Free energy of the spin-½ XY model in a field on the prismatic pentagonal lattice with two types of bond at T = 2

The infinite prismatic pentagonal lattice has sites A, B and C in each cell (x,y). With a bare letter meaning cell 0, the bonds of type 1 are the translates of A–B, A–B(−1,0), A–C(0,−1) and B–C; those of type 2 are the translates of C–C(1,0). Each site has Pauli matrices X, Y, Z, and H is the sum of XᵢXⱼ + YᵢYⱼ over bonds of type 1, −(1/2) XᵢXⱼ − (1/2) YᵢYⱼ over bonds of type 2 and −Zᵢ over sites. Bound f = −T ln tr e^(−H/T) per site.

Bounds are rounded outwards (lower ones down, upper ones up). Gaps and their scale Δ come from the printed numbers, and Δ is rounded up.

Cover the lattice with copies of a tile of N sites. The product of their Gibbs states gives Nf ≤ −T ln tr e^(−H_tile/T) + ⟨cut bonds⟩ (Gibbs–Bogoliubov). For a lower bound, put bonds related by H's symmetries in one class, and divide each coupling in the tile by the share of its class that the tiles keep. H is then the mean of that tiling's symmetric images, and as f is concave in H, Nf is at least the scaled tile's free energy.

The tile 1 = A, 2 = B, 3 = C has these levels, with Sᶻ = ΣZᵢ/2.
Sᶻ = ±1/2: on ↑↑↓, ↑↓↑, ↓↑↑, [0, 2, 0; 2, 0, 2; 0, 2, 0] gives −2√2, 0, 2√2
Sᶻ = ±3/2: 0
These are without the field, which adds −2 Sᶻ.
The trace is e^(1.914) + e^(3/2) + e^(0.91) + e^(1/2) + e^(−1/2) + … ≈ 16.785, and the cut bonds average zero, so f ≤ −1.8803. It lacks a class of bond, and so gives no lower bound.

These are the bounds from the tiles found to keep the most squared coupling, with times that leave out that search.
N | bonds kept | f ≥ | f ≤ | time
3 | 2 of 5 | – | −1.8803 | 0.01 s
6 | 6 of 10 | −2.4770 | −1.9580 | 0.02 s
9 | 10 of 15 | −2.3755 | −2.0145 | 0.1 s
12 | 14 of 20 | −2.3369 | −2.0187 | 3 s

Now order the sites by y, then x, then letter. Give each a shield, a few earlier sites, and let h be its bonds to earlier sites plus its field. By strong subadditivity, f is at least the mean over sites of ⟨h⟩ − T[S(site and shield) − S(shield)]. Each term alone is at least −T ln λmax(R), where R is e^(−h/T) traced over the site.
A has the earlier neighbours B(−1,0), C(0,−1), and R has eigenvalues 2.255, 3.291, 3.669, 4.705. Its shield then grows by C(1,−1), C(−1,0), C(2,−1).
B has the earlier neighbour A, and R has eigenvalues 2.731, 2.910. Its shield then grows by C(1,−1), C(−1,0), C(2,−1), C(3,−1).
C has the earlier neighbours B, C(−1,0), and R has eigenvalues 2.395, 2.863, 3.090, 3.557. Its shield then grows by C(2,−1), C(1,−1), C(3,−1).
So −(2/3) ln(4.705 × 2.910 × 3.557) gives f ≥ −2.60. The Markov entropy decomposition instead minimizes that mean over density matrices that agree wherever their images under H's symmetries overlap, with shields grown to k sites. Its gap to the best tiling's f ≤ −2.0187 is given relative to Δ = 0.812, the most that the best lower bound lets f lie below −T ln 2.
k | unknown averages | f ≥ | gap/Δ | time
1 | 20 | −2.3339 | 39% | 0.2 s
2 | 24 | −2.2738 | 31% | 0.1 s
3 | 85 | −2.2140 | 24% | 0.3 s
4 | 297 | −2.2007 | 22% | 0.7 s
5 | 1268 | −2.1981 | 22% | 8 s

These are some uncertified averages in the density matrices that attain those bounds.
average | k = 1 | k = 2 | k = 5
⟨XX⟩ on A, B | −0.462 | −0.432 | −0.402
⟨XX⟩ on A, C(0,−1) | −0.459 | −0.442 | −0.394
⟨XX⟩ on C, C(1,0) | 0.397 | 0.372 | 0.239
⟨Z⟩ on A | 0.257 | 0.263 | 0.275
⟨Z⟩ on C | 0.273 | 0.288 | 0.304
⟨XX⟩ on B(−1,0), C(0,−1) | 0.531 | 0.335 | 0.193
⟨XX⟩ on A, C(1,−1) | −0.518 | −0.498 | −0.152

With translations as the only lattice symmetry, k = 3 gives −2.2176. For comparison, the high-temperature series −T ln 2 − (23/12)T⁻¹ + (755/288)T⁻³ is no bound. It is set beside the bounds on f here.
T | k = 3 ≥ | tiles ≤ | series
8 | −5.782 | −5.734 | −5.780
4 | −3.229 | −3.134 | −3.211
2 | −2.214 | −2.018 | −2.017
1 | −2.002 | −1.638 | 0.012
1/2 | −2.038 | −1.543 | 16.792